Raising a lower bound with T1 and T2 operators, a few at a time: 6 electrons in 5 orbitals of the molecule CC1(CN)B=C1 with its C2–C3 bond stretched to 1.80 Å

The molecule C₄H₈BN (SMILES CC1(CN)B=C1, with its heavy atoms numbered from the left), with its C2–C3 bond stretched from 1.53 to 1.80 Å. Bond lengths in Å: C3–H11 1.09. We keep 6 electrons in 5 localized RHF/6-31G orbitals, and freeze the other 38. Filled in the mean field: 1 = σ(C3–H11), 2 = sp(N), 3 = σ(C2–C3). Empty: 4 = σ*(C2–C3), 5 = σ*(C3–H11).

Let a_p and b_p remove an up and a down electron from orbital p, and E_pq = a_p†a_q + b_p†b_q. Then H = Σ h_pq E_pq + ½ Σ (pq|rs) (E_pq E_rs − δ_qr E_ps) is defined by these rounded integrals, with h_pq = h_qp and (pq|rs) = (qp|rs) = (rs|pq). Any others are set to zero. That can drop small repulsion integrals, apart from their mean field, which we add to h. With that and the rounding, this H is only a model of the active space. Energies are in millihartree.
h11 = −2640, h22 = −2184, h33 = −2404, h44 = −1839, h55 = −1751, h12 = −11, h13 = −111, h14 = 33, h15 = −213, h23 = 91, h24 = −16, h25 = −2, h34 = 257, h35 = −26, h45 = 9
(11|11) = 691, (11|22) = 268, (11|33) = 375, (11|44) = 395, (11|55) = 637, (22|22) = 711, (22|33) = 240, (22|44) = 262, (22|55) = 268, (33|33) = 604, (33|44) = 560, (33|55) = 376, (44|44) = 564, (44|55) = 398, (55|55) = 636
(13|13) = 16, (14|14) = 21, (15|15) = 159, (23|23) = 4, (24|24) = 16, (25|25) = 2, (34|34) = 154, (35|35) = 16, (45|45) = 21
(11|12) = −10, (11|13) = 11, (11|14) = −2, (11|23) = −12, (11|24) = 15, (11|25) = 7, (11|34) = −101, (11|35) = 28, (11|45) = −9, (22|12) = 5, (22|13) = −5, (22|14) = 10, (22|15) = 31, (22|23) = −9, (22|24) = −69, (22|25) = −17, (22|34) = −43, (22|35) = −7, (22|45) = 16, (33|12) = −2, (33|13) = 23, (33|14) = −29, (33|15) = 81, (33|23) = 4, (33|24) = 38, (33|25) = 4, (33|34) = 15, (33|35) = −3, (33|45) = −8, (44|12) = −2, (44|13) = 17, (44|14) = −22, (44|15) = 94, (44|23) = 2, (44|24) = 35, (44|25) = 4, (44|35) = −4, (55|12) = −9, (55|13) = 5, (55|15) = −9, (55|23) = −13, (55|24) = 15, (55|25) = 9, (55|34) = −106, (55|35) = 20, (55|45) = −2
(12|13) = −2, (12|14) = 2, (12|15) = 3, (12|35) = −2, (12|45) = 2, (13|14) = −17, (13|15) = 13, (13|24) = 2, (13|34) = −9, (13|35) = 12, (13|45) = −14, (14|15) = −8, (14|24) = −3, (14|35) = −12, (14|45) = 17, (15|23) = −5, (15|24) = 6, (15|25) = −4, (15|34) = −42, (15|35) = −9, (15|45) = 8, (23|34) = 19, (23|45) = −2, (24|25) = 3, (24|34) = 7, (25|34) = −2, (25|45) = 2, (34|35) = −5, (34|45) = −7, (35|45) = −16

E₀ is the lowest energy of this finite-basis H for N↑ = 3 up and N↓ = 3 down electrons. Write u_p = a_p†a_p and d_p = b_p†b_p for the occupations. ⟨H⟩ is linear in the moments, the expectation values of normal-ordered products, which make up the reduced density matrices (RDMs). As H is real, we can take the state to be real, so that a product and its adjoint have the same moment. We also average every state over exchanging up and down, so that ⟨d1⟩ = ⟨u1⟩ and so on. Minimizing ⟨H⟩ over all values of the moments that meet a chosen set of necessary conditions is a semidefinite program, and gives a lower bound (the variational 2-RDM method, or bootstrap).

The N-representability conditions that we impose are:
- Sum rules: ⟨(N↑ − 3)X⟩ = ⟨(N↓ − 3)X⟩ = 0, where X is 1, a_p†a_q or b_p†b_q.
- The square O†O has ⟨O†O⟩ ≥ 0 for every real combination O of the operators in a chosen basis, so that their moment matrix ⟨A†B⟩ is positive semidefinite. It has a block for each way of changing N↑ and N↓, up to exchanging them: a†a (with b†b and 1), a†b, aa, ba, a†a†, a†b†, a and a†. Complete blocks give the P (pair), Q (hole pair) and G (particle–hole) conditions.

For a cubic operator O, the three-body terms cancel in the anticommutator {O†, O} = O†O + OO†, which we take as its square. So ⟨{O†, O}⟩ ≥ 0 is one more condition on the same moments (Erdahl). Cubic operators in the basis get blocks of their own, with entries ⟨{A†, B}⟩. The blocks are a†aa (with b†ba) and b†aa, which if complete give the T2 condition, and aaa and baa, which give T1. As in the T2′ condition, block a†aa can also take linear operators L′ and L″, through ⟨(O + L′)†(O + L′) + (O + L″)(O + L″)†⟩ ≥ 0.

This H is small enough to diagonalize, so we do that first. To make a trial state, we take the main kets of the exact lowest state, and optimize and round their amplitudes. This trial state, which we don't normalize, gives an upper bound. In its kets, pq creates the singlet pair a_p†b_q† + a_q†b_p†, and pp creates a_p†b_p†.
ψ = 1000|11 22 33⟩ − 124|11 22 44⟩ − 91|22 33 55⟩ + 13|11 23 44⟩ − 12|13 22 45⟩ + 12|22 44 55⟩ + 10|15 22 34⟩ − 10|22 33 44⟩ − 9|11 33 44⟩ − 9|13 22 55⟩ − 7|11 22 55⟩ − 7|13 22 44⟩ + 5|22 33 45⟩ − 4|11 22 34⟩ + 4|11 22 45⟩ − 4|12 33 55⟩ − 3|12 33 44⟩ − 3|15 24 33⟩ − 2|14 22 55⟩ + 2|22 35 44⟩ + |11 25 34⟩ − |11 33 45⟩ + |15 22 44⟩ − |15 23 44⟩ − |23 44 55⟩
Its energy is U ≈ −8995.459, and its correlation energy, counted from its first ket, is 37. The orbitals hold 1.98, 2.00, 1.97, 0.03 and 0.02 electrons. By the gap we mean U minus the lower bound, and by a gain or loss a rise or fall of the lower bound. We also use E₀ to judge our progress and decide when to stop.

We start with every linear and quadratic operator in the basis. The bound is then −8996.466.

At each step we look for single operators or small groups that would rule out the current minimizer, and shortlist them, mainly by cheap estimates that use ψ. We try each candidate by solving again, and keep the one that raises the bound most per operator. Those that we show or work through are picked afterwards: the winner, and a sample that favours large gains and violations. Choices are made before rounding, and ties or very near ties are broken arbitrarily. Gains, losses and computed bounds follow from the rounded gaps, so a very small gain or loss shows as zero. Moments, matrix entries, weights and other diagnostics are each rounded from unrounded values, so they can disagree in the last digits, or show as zero when small. Numbers are computed in floating point unless they are called proved. Proved bounds are rounded outwards, and the windows between them come from the printed numbers, as do percentages. By the minimizer we mean the optimal moments, taken near their analytic centre if they aren't unique.

In tables, O combines the new operators, and perhaps some already in the basis, so that its square has a negative average at the minimizer.

Steps 1 to 3, showing only what we keep:
step | gap | add | O | ⟨{O†, O}⟩ | in ψ | gain
1 | 1.007 | b1†a5a1, b1†a4a3, b3†a4a1 | b1†a5a1 + 0.9 b1†a4a3 + 0.3 b3†a4a1 | −0.0016 | 0.00046 | 0.457
2 | 0.550 | b4†a5a4 | b4†a5a4 − 0.7 b1†a5a1 | −0.00043 | 0.00013 | 0.030
3 | 0.520 | b3†a5a3 | b3†a5a3 − 0.7 b1†a4a3 − 0.3 b3†a4a1 | −0.00043 | 0.00038 | 0.027

The dual solution is a certificate: it writes ⟨H⟩ as the bound plus nonnegative terms, such as weighted squares. A term's slack is its value in ψ, so the slacks add up to the gap and show where the bound, or ψ, falls short. In a tight certificate, an operator's square can therefore have a large weight only if the operator nearly annihilates ψ. A certificate's split into squares isn't unique, so squares that we quote in different places can come from different splits.

Step 4. The gap is 0.493. We try 31 candidates, and show 7.
Terms with most slack, taking at most one from each block: the square of u5 + d5 + 0.99 u1 − 1.54 + … with weight 116 has 0.11; the square of b1†a4a3 + 0.95 b1†a5a1 + 0.22 b3†a4a1 − 0.2 b4†a5a4 + … with weight 478 has 0.07; the square of a3†a4† − 0.76 a1†a5† + 0.16 a1†a4† − 0.1 a3†a5† + … with weight 575 has 0.032.
Gains from some candidates: b1†a5a2 → 0.004; b2†a5a2 → 0.010; b4†a4a1, b4†a5a3 and b5†a5a1 → 0.041; b5†a3a1 → 0.020; b5†a5a2 → 0.001; b5†a4a3 → 0.008; b5a3a1 and b3a5a1 → 0.010.
A larger group can help where its members can't. So when progress is slow, we may also add many of a block's operators at once, and repeatedly drop those that the certificate needs least. Of the groups along the way that are small enough for one step (never over 14) and keep over 15% of the gain that the pruning starts with, we take the one that gains most per operator. Blocks that are hardly violated or lack fewer than four operators are left out. A dash means that the operators added gain too little to be worth pruning, or that pruning left no such group. In block a†aa the pruning starts from only 64 of the missing operators.
block | lowest eigenvalue if complete | missing operators | gain from all | group left by pruning | its gain | per operator
a†aa | −0.0016 | 185 | 0.471 | – | – | –
b†aa | −0.00083 | 45 | 0.428 | b1†a4a1, b1†a5a3, b3†a5a1, b3†a4a3, b4†a3a1, b4†a3a2, b5†a5a4 | 0.161 | 0.023
baa | −0.00081 | 50 | 0.412 | b2a3a1, b3a3a1, b1a4a1, b4a4a1, b5a4a1, b3a5a1, b4a5a1, b5a5a1, b2a3a2, b3a3a2, b4a4a3, b5a5a3 | 0.162 | 0.014
We keep b1†a4a1, b1†a5a3, b3†a5a1, b3†a4a3, b4†a3a1, b4†a3a2 and b5†a5a4.

Steps 5 to 7, showing only what we keep:
step | gap | add | O | ⟨{O†, O}⟩ | in ψ | gain
5 | 0.332 | b4†a4a3 | b4†a5a4 − b5†a5a4 + 0.9 b4†a4a3 + 0.4 b1†a4a1 + 0.1 b3†a4a1 | −0.00040 | 0.00036 | 0.027
6 | 0.305 | b2†a5a3 | b3†a5a3 + 0.7 b1†a5a1 − 0.4 b3†a5a1 − 0.14 b3†a4a1 + 0.1 b2†a5a3 | −0.000082 | 0.00010 | 0.020
7 | 0.285 | b4†a4a1 | b5†a5a4 − 0.7 b1†a4a1 + 0.7 b3†a5a1 + 0.4 b4†a4a1 + 0.1 b1†a5a3 | −0.00012 | 0.00015 | 0.018

Step 8. The gap is 0.267. We try 31 candidates.
Terms with most slack: the square of a1†a5 + b1†b5 + 0.25 a3†a4 + 0.25 b3†b4 + … with weight 352 has 0.07; the square of b3†a4a3 − 0.71 b1†a4a1 + 0.66 b5†a5a4 + 0.39 b3†a5a1 + … with weight 318 has 0.018; the square of a3†b4† − a4†b3† − 0.78 a1†b5† + 0.78 a5†b1† + … with weight 121 has 0.014.
As a check, we then solve for each operator not yet in block b†aa, with these gains: b1†a2a1 → 0.001; b1†a3a1 → 0.004; b1†a3a2 → 0.001; b1†a4a2 → 0.002; b1†a5a2 → 0.005; b1†a5a4 → 0.001; b2†a2a1 → 0.000; b2†a3a1 → 0.000; b2†a4a1 → 0.010; b2†a5a1 → 0.003; b2†a3a2 → 0.001; b2†a4a2 → 0.003; b2†a5a2 → 0.003; b2†a4a3 → 0.004; b2†a5a4 → 0.000; b3†a2a1 → 0.000; b3†a3a1 → 0.005; b3†a3a2 → 0.002; b3†a4a2 → 0.006; b3†a5a2 → 0.008; b3†a5a4 → 0.004; b4†a2a1 → 0.017; b4†a5a1 → 0.010; b4†a4a2 → 0.001; b4†a5a2 → 0.001; b4†a5a3 → 0.005; b5†a2a1 → 0.005; b5†a3a1 → 0.010; b5†a4a1 → 0.006; b5†a5a1 → 0.008; b5†a3a2 → 0.002; b5†a4a2 → 0.001; b5†a5a2 → 0.001; b5†a4a3 → 0.006; b5†a5a3 → 0.001.
The best of these is also the best of our candidates. We keep b4†a2a1, which takes two electrons from σ(C3–H11) and sp(N) and puts one into σ*(C2–C3).

Step 9. The gap is 0.250. We try 32 candidates, and show 13.
Slack in each block or other part of the certificate, leaving out any that rounds to zero: a†a 0.136, a†b 0.014, ba 0.014, a†a† 0.018, a†b† 0.036, b†aa 0.032.
(a) The minimizer has ⟨u4d5⟩ = 0.00115 (0.00082 in ψ). For A = b5†a5a4, B = b4†a5a1, C = b1†a5a3 and D = b5†a4a1,
⟨{A†, A}⟩ = ⟨u5⟩ + ⟨u4u5⟩ − ⟨u4d5⟩ − ⟨u5d5⟩ = 0.00021
⟨{A†, B}⟩ = −⟨a1†b5†b4a4⟩ = 0.000108, ⟨{B†, B}⟩ = ⟨u4⟩ + ⟨u1u5⟩ − ⟨u1d4⟩ − ⟨u4d5⟩ = 0.00022
⟨{A†, C}⟩ = −⟨a1†b4†b3a5⟩ = 0.00202, ⟨{B†, C}⟩ = −⟨a1†b1†b4a3⟩ = 0.00001, ⟨{C†, C}⟩ = ⟨u1⟩ − ⟨u1d3⟩ − ⟨u1d5⟩ + ⟨u3u5⟩ = 0.023
⟨{A†, D}⟩ = −⟨u4a1†a5⟩ + ⟨d5a1†a5⟩ = 0.00043, ⟨{B†, D}⟩ = −⟨a4†b4†b5a5⟩ = −0.00186, ⟨{C†, D}⟩ = 0, ⟨{D†, D}⟩ = ⟨u5⟩ + ⟨u1u4⟩ − ⟨u1d5⟩ − ⟨u4d5⟩ = 0.024
So O = A − 0.8B − 0.1C − 0.1D has ⟨{O†, O}⟩ = −0.00014, against 0.00018 in ψ.
Adding b4†a5a1 and b5†a4a1 gains 0.022, and separately they gain 0.008 and 0.005.
(b) The minimizer has ⟨a4†b5†b4a5⟩ = 0.00027 (0.00056 in ψ; coefficient 42 in ⟨H⟩, counting every term with this moment) and ⟨a1†a4†a5a3⟩ = 0.0049 (0.0045 in ψ; coefficient 112 in ⟨H⟩). For A = b5†a5a1, B = b4†a4a1 and C = b4†a5a3,
⟨{A†, A}⟩ = ⟨u5⟩ + ⟨u1u5⟩ − ⟨u1d5⟩ − ⟨u5d5⟩ = 0.00034
⟨{A†, B}⟩ = −⟨a4†b5†b4a5⟩ = −0.00027, ⟨{B†, B}⟩ = ⟨u4⟩ + ⟨u1u4⟩ − ⟨u1d4⟩ − ⟨u4d4⟩ = 0.00111
⟨{A†, C}⟩ = −⟨a1†b4†b5a3⟩ = −0.00256, ⟨{B†, C}⟩ = ⟨a1†a4†a5a3⟩ = 0.00486, ⟨{C†, C}⟩ = ⟨u4⟩ + ⟨u3u5⟩ − ⟨u3d4⟩ − ⟨u4d5⟩ = 0.0234
So O = A − 0.9B + 0.3C has ⟨{O†, O}⟩ = −0.00033, against 0.00036 in ψ.
Adding b4†a5a3 and b5†a5a1 gains 0.012, and separately they gain 0.005 and 0.008.
Gains from other candidates: b1†a3a1 → 0.002; b2†a5a1 → 0.003; b2†a4a2 → 0.003; b2†a4a3 → 0.004; b3†a3a1 → 0.004; b3†a4a2 → 0.009; b4†a5a1 → 0.008; b4†a5a1, b5†a4a1 and b5†a5a3 → 0.030; b4†a5a3 → 0.005; b5†a3a1 → 0.008; b5†a4a3 → 0.006.
We keep b4†a5a1 and b5†a4a1.

Step 10. The gap is 0.228. We try 30 candidates, and show 5.
The minimizer has ⟨u4d5⟩ = 0.00111 (0.00082 in ψ). For A = b4†a5a1, B = b4†a4a1, C = b5†a4a1 and D = b3†a5a4,
⟨{A†, A}⟩ = ⟨u4⟩ + ⟨u1u5⟩ − ⟨u1d4⟩ − ⟨u4d5⟩ = 0.000225
⟨{A†, B}⟩ = ⟨u1a4†a5⟩ − ⟨d4a4†a5⟩ = 0.000052, ⟨{B†, B}⟩ = ⟨u4⟩ + ⟨u1u4⟩ − ⟨u1d4⟩ − ⟨u4d4⟩ = 0.00111
⟨{A†, C}⟩ = −⟨a4†b4†b5a5⟩ = −0.00184, ⟨{B†, C}⟩ = ⟨a4†a5⟩ − ⟨d1a4†a5⟩ − ⟨d4a4†a5⟩ = 0.00005, ⟨{C†, C}⟩ = ⟨u5⟩ + ⟨u1u4⟩ − ⟨u1d5⟩ − ⟨u4d5⟩ = 0.0236
⟨{A†, D}⟩ = −⟨a1†b3†b4a4⟩ = −0.0072, ⟨{B†, D}⟩ = ⟨a1†b3†b4a5⟩ = 0.0233, ⟨{C†, D}⟩ = ⟨a1†b3†b5a5⟩ = 0.009, ⟨{D†, D}⟩ = ⟨u3⟩ − ⟨u3d4⟩ − ⟨u3d5⟩ + ⟨u4u5⟩ = 0.97
So O = A − 0.4B + 0.07C + 0.015D has ⟨{O†, O}⟩ = −0.000042, against 0.000039 in ψ.
Adding b3†a5a4 gains 0.013.
Other candidates:
add | O | ⟨{O†, O}⟩ | in ψ | gain
b4†a5a3, b5†a5a1 | b5†a5a1 − 0.9 b4†a4a1 + 0.3 b4†a5a3 | −0.00026 | 0.00036 | 0.022
b5†a3a1 | b3†a5a3 − 0.4 b1†a4a1 − 0.2 b3†a4a1 + 0.1 b2†a5a3 − 0.02 b5†a3a1 | −0.000028 | 0.000032 | 0.011
b5†a5a1 | b3†a5a1 − 0.5 b5†a5a1 − 0.4 b1†a4a1 + 0.2 b1†a5a3 | −0.000092 | 0.00012 | 0.016
b5†a5a3 | b4†a4a3 − 0.9 b5†a5a3 + 0.3 b5†a4a1 | −0.00016 | 0.00039 | 0.008
We keep b5†a5a1, which takes two electrons from σ(C3–H11) and σ*(C3–H11) and puts one into σ*(C3–H11). The new certificate has b5†a5a1 in the square of b3†a4a3 + 0.8 b3†a5a1 − 0.3 b1†a4a1 − 0.15 b5†a5a1 + …, with weight 435, and its cross terms with b5†a5a1 supply 107 of the coefficient 112 of ⟨d1a3†a5⟩ in ⟨H⟩.

Step 11. The gap is 0.212. We try 30 candidates, and show 6.
The minimizer has ⟨a4†b5†b4a5⟩ = 0.00035 (0.00056 in ψ; coefficient 42 in ⟨H⟩) and ⟨a1†a4†a5a3⟩ = 0.00485 (0.00450 in ψ; coefficient 112 in ⟨H⟩). For A = b5†a5a1, B = b4†a4a1, C = b4†a5a1 and D = b4†a5a3,
⟨{A†, A}⟩ = ⟨u5⟩ + ⟨u1u5⟩ − ⟨u1d5⟩ − ⟨u5d5⟩ = 0.00033
⟨{A†, B}⟩ = −⟨a4†b5†b4a5⟩ = −0.000354, ⟨{B†, B}⟩ = ⟨u4⟩ + ⟨u1u4⟩ − ⟨u1d4⟩ − ⟨u4d4⟩ = 0.00111
⟨{A†, C}⟩ = ⟨a4†a5⟩ − ⟨d1a4†a5⟩ − ⟨d5a4†a5⟩ = −0.00003, ⟨{B†, C}⟩ = ⟨u1a4†a5⟩ − ⟨d4a4†a5⟩ = 0.00005, ⟨{C†, C}⟩ = ⟨u4⟩ + ⟨u1u5⟩ − ⟨u1d4⟩ − ⟨u4d5⟩ = 0.00021
⟨{A†, D}⟩ = −⟨a1†b4†b5a3⟩ = −0.00246, ⟨{B†, D}⟩ = ⟨a1†a4†a5a3⟩ = 0.00485, ⟨{C†, D}⟩ = ⟨u5a1†a3⟩ − ⟨d4a1†a3⟩ = −0.00015, ⟨{D†, D}⟩ = ⟨u4⟩ + ⟨u3u5⟩ − ⟨u3d4⟩ − ⟨u4d5⟩ = 0.0236
So O = A − 0.9B + 0.4C + 0.3D has ⟨{O†, O}⟩ = −0.00017, against 0.00031 in ψ.
Adding b4†a5a3 gains 0.006.
Other candidates:
add | O | ⟨{O†, O}⟩ | in ψ | gain
b1†a5a4, b4†a5a3 | b5†a5a1 − 0.9 b4†a4a1 + 0.3 b4†a5a3 + 0.01 b1†a5a4 | −0.00023 | 0.00024 | 0.014
b2†a4a1, b2†a4a3 | b1†a4a1 + b4†a5a4 − 0.5 b2†a4a3 − 0.2 b1†a5a3 − 0.1 b2†a4a1 + 0.02 b4†a3a1 | −0.000081 | 0.000090 | 0.023
b3†a4a2 | (no short one found with round coefficients and a sizeable violation) | – | – | 0.014
b3†a5a4 | b4†a5a1 + 0.4 b5†a5a1 − 0.3 b4†a4a1 + 0.07 b5†a4a1 + 0.02 b3†a5a4 | −0.000090 | 0.000047 | 0.010
b5†a3a1 | b3†a5a3 − 0.4 b1†a4a1 − 0.2 b3†a4a1 + 0.1 b2†a5a3 − 0.02 b5†a3a1 | −0.000032 | 0.000032 | 0.013
We keep b3†a4a2, which takes two electrons from sp(N) and σ*(C2–C3) and puts one into σ(C2–C3). To see why b3†a4a2 and b4†a3a2 go together, note that b3†a4a2|11 22 44⟩ = −b4†a3a2|11 22 33⟩. These kets have amplitudes −124 and 1000 in ψ, so they cancel in b3†a4a2 − 0.12 b4†a3a2. Its square averages to 0.00025 in ψ, against 0.015 for b3†a4a2 alone. The new certificate has b3†a4a2 in the square of b3†a5a1 + 0.66 b1†a4a3 − 0.6 b3†a5a3 − 0.41 b3†a4a2 + …, with weight 198.

Step 12. The gap is 0.198. We try 29 candidates, and show 4.
Terms with most slack: the square of a1†a5 + b1†b5 − 0.6 a3†a4 − 0.6 b3†b4 + … with weight 309 has 0.06; the square of b3†a4a3 − 0.59 b1†a4a1 + 0.43 b3†a5a1 + 0.34 b5†a5a4 + … with weight 398 has 0.012.
The minimizer has ⟨u4d5⟩ = 0.00103 (0.00082 in ψ) and ⟨u4d4⟩ = 0.01597 (0.01576 in ψ). For A = b4†a5a4, B = b1†a5a1, C = b2†a5a2 and D = b3†a5a3,
⟨{A†, A}⟩ = ⟨u4⟩ + ⟨u4u5⟩ − ⟨u4d4⟩ − ⟨u4d5⟩ = 0.000221
⟨{A†, B}⟩ = −⟨a1†b4†b1a4⟩ = 0.000198, ⟨{B†, B}⟩ = ⟨u1⟩ + ⟨u1u5⟩ − ⟨u1d1⟩ − ⟨u1d5⟩ = 0.000452
⟨{A†, C}⟩ = −⟨a2†b4†b2a4⟩ = −0.000036, ⟨{B†, C}⟩ = −⟨a1†b2†b1a2⟩ = −0.000051, ⟨{C†, C}⟩ = ⟨u2⟩ + ⟨u2u5⟩ − ⟨u2d2⟩ − ⟨u2d5⟩ = 0.000230
⟨{A†, D}⟩ = −⟨a3†b4†b3a4⟩ = −0.000453, ⟨{B†, D}⟩ = −⟨a1†b3†b1a3⟩ = −0.000667, ⟨{C†, D}⟩ = −⟨a2†b3†b2a3⟩ = −0.000176, ⟨{D†, D}⟩ = ⟨u3⟩ + ⟨u3u5⟩ − ⟨u3d3⟩ − ⟨u3d5⟩ = 0.001349
So O = A + 0.9B + 0.9C + 0.9D has ⟨{O†, O}⟩ = −0.00011, against 0.000002 in ψ.
Adding b2†a5a2 gains 0.005.
Other candidates:
add | O | ⟨{O†, O}⟩ | in ψ | gain
b3†a5a4 | b4†a5a1 + 0.4 b5†a5a1 − 0.3 b4†a4a1 + 0.07 b5†a4a1 + 0.02 b3†a5a4 | −0.000093 | 0.000047 | 0.011
b4†a5a3 | b5†a5a1 − 0.9 b4†a4a1 + 0.5 b4†a5a1 + 0.3 b4†a5a3 | −0.00018 | 0.00031 | 0.006
b5†a3a1 | b3†a5a3 − 0.4 b1†a4a1 − 0.2 b3†a4a1 + 0.1 b2†a5a3 − 0.02 b5†a3a1 | −0.000028 | 0.000032 | 0.012
We keep b5†a3a1, which takes two electrons from σ(C3–H11) and σ(C2–C3) and puts one into σ*(C3–H11). Note that b1†a4a1|13 22 45⟩ = b5†a3a1|11 22 33⟩ and b1†a4a1|15 22 34⟩ = −b5†a3a1|11 22 33⟩. In ψ, |13 22 45⟩, |15 22 34⟩ and |11 22 33⟩ have amplitudes −12, 10 and 1000, so they cancel in b1†a4a1 + 0.022 b5†a3a1. Its square averages to 0.00063 in ψ, against 0.0011 for b1†a4a1 alone.

Step 13. The gap is 0.186. We try 30 candidates, and show 4.
Slack by part: a†a 0.093, a†b 0.010, ba 0.009, a†a† 0.016, a†b† 0.027, b†aa 0.031.
add | O | ⟨{O†, O}⟩ | in ψ | gain
b3†a3a1 | b3†a5a1 + 0.8 b3†a3a1 − 0.5 b5†a5a1 − 0.4 b1†a4a1 + 0.3 b4†a4a1 + 0.2 b1†a5a3 | −0.000090 | 0.00022 | 0.009
b3†a5a4 | b4†a5a1 + 0.5 b5†a5a1 − 0.3 b4†a4a1 + 0.1 b5†a4a1 + 0.02 b3†a5a4 | −0.00010 | 0.000068 | 0.022
b4†a5a3 | b5†a5a1 − 0.9 b4†a4a1 + 0.3 b4†a5a3 | −0.00024 | 0.00036 | 0.012
b5a4a1, b4a5a1, b5a5a3 | b4a5a1 + 0.9 b5a4a1 − 0.3 b5a5a3 | −0.00015 | 0.00035 | 0.001
We keep b3†a5a4, which takes two electrons from σ*(C2–C3) and σ*(C3–H11) and puts one into σ(C2–C3).

Step 14. The gap is 0.164. We try 30 candidates, and show 2.
add | O | ⟨{O†, O}⟩ | in ψ | gain
b1†a3a1 | b1†a4a3 + 0.9 b1†a3a1 + 0.4 b1†a5a1 + 0.12 b3†a4a1 − 0.1 b5†a4a1 | −0.000056 | 0.000086 | 0.003
b3†a2a1, b3†a3a1 | b3†a3a1 + 0.5 b3†a5a1 + 0.4 b4†a4a1 + 0.1 b3†a2a1 + 0.05 b1†a5a3 | −0.000070 | 0.000036 | 0.020
We keep b3†a2a1 and b3†a3a1. Since b3†a2a1 puts an electron into the nearly full σ(C2–C3), and its adjoint puts an electron into the nearly full sp(N), both nearly annihilate ψ, and its square averages to only 0.015 there.

Step 15. The gap is 0.144. We try 29 candidates, and show 1.
Terms with most slack: the square of a1†a5 + b1†b5 − 0.25 a3†a4 − 0.25 b3†b4 + … with weight 424 has 0.047; the square of b3†a3a1 + 0.92 b3†a5a1 + 0.88 b3†a5a3 + 0.8 b4†a5a1 + … with weight 165 has 0.011.
add | O | ⟨{O†, O}⟩ | in ψ | gain
b2†a4a1 | (no short one found with round coefficients and a sizeable violation) | – | – | 0.009
We keep b2†a4a1, which takes two electrons from σ(C3–H11) and σ*(C2–C3) and puts one into sp(N). Since b2†a4a1 puts an electron into the nearly full sp(N), and its adjoint puts an electron into the nearly full σ(C3–H11), both nearly annihilate ψ, and its square averages to only 0.0089 there.

Step 16. The gap is 0.135. We try 29 candidates, and show 1.
Slack by part: a†a 0.059, a†b 0.011, ba 0.006, a†a† 0.010, a†b† 0.018, b†aa 0.031.
add | O | ⟨{O†, O}⟩ | in ψ | gain
b2†a4a3 | (no short one found with round coefficients and a sizeable violation) | – | – | 0.008
We keep b2†a4a3, which takes two electrons from σ(C2–C3) and σ*(C2–C3) and puts one into sp(N).

Step 17. The gap is 0.127. We try 23 candidates.
As a check, we then solve for each operator not yet in block b†aa, with these gains: b1†a2a1 → 0.000; b1†a3a1 → 0.002; b1†a3a2 → 0.000; b1†a4a2 → 0.001; b1†a5a2 → 0.004; b1†a5a4 → 0.007; b2†a2a1 → 0.001; b2†a3a1 → 0.003; b2†a5a1 → 0.006; b2†a3a2 → 0.000; b2†a4a2 → 0.000; b2†a5a2 → 0.000; b2†a5a4 → 0.004; b3†a3a2 → 0.001; b3†a5a2 → 0.004; b4†a4a2 → 0.001; b4†a5a2 → 0.004; b4†a5a3 → 0.005; b5†a2a1 → 0.006; b5†a3a2 → 0.000; b5†a4a2 → 0.000; b5†a5a2 → 0.003; b5†a4a3 → 0.004; b5†a5a3 → 0.001.
The best of these is also the best of our candidates. We keep b1†a5a4, which takes two electrons from σ*(C2–C3) and σ*(C3–H11) and puts one into σ(C3–H11).

Step 18. The gap is 0.120. We try 27 candidates, and show 1.
add | O | ⟨{O†, O}⟩ | in ψ | gain
b2†a5a1 | (no short one found with round coefficients and a sizeable violation) | – | – | 0.006
We keep b2†a5a1, which takes two electrons from σ(C3–H11) and σ*(C3–H11) and puts one into sp(N). The new certificate has b2†a5a1 in the square of b3†a5a1 + 0.87 b3†a5a3 − 0.63 b4†a5a4 + 0.28 b2†a5a1 + …, with weight 179, and its cross terms with b2†a5a1 supply 102 of the coefficient 364 of ⟨a2†a3⟩ in ⟨H⟩.

Step 19. The gap is 0.114. We try 23 candidates, and show 1.
add | O | ⟨{O†, O}⟩ | in ψ | gain
b2†a5a4 | (no short one found with round coefficients and a sizeable violation) | – | – | 0.004
We keep b2†a5a4, which takes two electrons from σ*(C2–C3) and σ*(C3–H11) and puts one into sp(N).

Step 20. The gap is 0.110. We try 21 candidates, and show 1.
add | O | ⟨{O†, O}⟩ | in ψ | gain
b4†a5a3 | (no short one found with round coefficients and a sizeable violation) | – | – | 0.006
We keep b4†a5a3, which takes two electrons from σ(C2–C3) and σ*(C3–H11) and puts one into σ*(C2–C3).

Step 21. The gap is 0.104. We try 24 candidates, and show 1.
Terms with most slack: the square of a1†a5 + b1†b5 − 0.24 a3†a4 − 0.33 + … with weight 407 has 0.042.
add | O | ⟨{O†, O}⟩ | in ψ | gain
b4†a5a2 | (no short one found with round coefficients and a sizeable violation) | – | – | 0.004
We keep b4†a5a2, which takes two electrons from sp(N) and σ*(C3–H11) and puts one into σ*(C2–C3).

Steps 22 and 23, showing only what we keep:
step | gap | add | O | ⟨{O†, O}⟩ | in ψ | gain
22 | 0.100 | b1†a4a2, b1†a5a2, b5†a2a1 | (no short one found with round coefficients and a sizeable violation) | – | – | 0.011
23 | 0.089 | b2†a3a1 | (no short one found with round coefficients and a sizeable violation) | – | – | 0.005

With 35 operators added, the bound is −8995.543 and the gap is 0.084. We stop here, because little is left to gain in this way.

Gains from completing one block: a†aa → 0.062; b†aa → 0.019; aaa → 0.000; baa → 0.015.
Completing every cubic block would leave a gap of 0.021.

To see which of the first 18 choices still matter, we take each out of the final basis in turn:
operators | gain when added | loss if removed now
b1†a5a1, b1†a4a3, b3†a4a1 | 0.457 | 0.030
b4†a5a4 | 0.030 | 0.013
b3†a5a3 | 0.027 | 0.017
b1†a4a1, b1†a5a3, b3†a5a1, b3†a4a3, b4†a3a1, b4†a3a2, b5†a5a4 | 0.161 | 0.135
b4†a4a3 | 0.027 | 0.002
b2†a5a3 | 0.020 | 0.010
b4†a4a1 | 0.018 | 0.004
b4†a2a1 | 0.017 | 0.007
b4†a5a1, b5†a4a1 | 0.022 | 0.029
b5†a5a1 | 0.016 | 0.003
b3†a4a2 | 0.014 | 0.006
b5†a3a1 | 0.012 | 0.017
b3†a5a4 | 0.022 | 0.007
b3†a2a1, b3†a3a1 | 0.020 | 0.010
b2†a4a1 | 0.009 | 0.008
b2†a4a3 | 0.008 | 0.006
b1†a5a4 | 0.007 | 0.005
b2†a5a1 | 0.006 | 0.009

The sum-of-squares certificate for the conditions that we chose, rounded to rational numbers and verified in exact arithmetic, proves E₀ ≥ −8995.543. These are some of its main squares:
weight | operator | slack
740 | a3†b3† + 0.12 a4†b4† + 0.1 a1†b3† + 0.1 a3†b1† + … | 0.004
677 | b3†a5a1 + 0.23 b4†a5a1 + 0.2 b1†a4a3 + 0.17 b4†a4a3 + … | 0.002
513 | b1†a4a1 − 0.52 b3†a5a3 + 0.41 b4†a5a4 − 0.34 b2†a4a3 + … | 0.007
432 | b3†a4a3 + 0.54 b1†a5a1 − 0.28 b4†a5a4 + 0.27 b3†a5a3 + … | 0.003
352 | b5†a5a4 − 0.5 b3†a5a3 + 0.39 b1†a5a1 + 0.37 b1†a5a2 + … | 0.005
274 | b3†a3a1 + 0.49 b4†a4a1 + 0.38 b4†a5a1 + 0.37 b4†a5a4 + … | 0.002
Note that a3†b3†|11 22 44⟩ = a4†b4†|11 22 33⟩. These kets have amplitudes −124 and 1000 in ψ, so they cancel in a3†b3† + 0.12 a4†b4†. Its square averages to 0.00011 in ψ, against 0.015 for a3†b3† alone.

With the trial state, we have proved −8995.543 ≤ E₀ ≤ −8995.458, a window of 0.085, or 0.23% of ψ's correlation energy. Our earlier diagonalization gave E₀ ≈ −8995.480, so the lower bound is off by 0.063 and the upper by 0.022.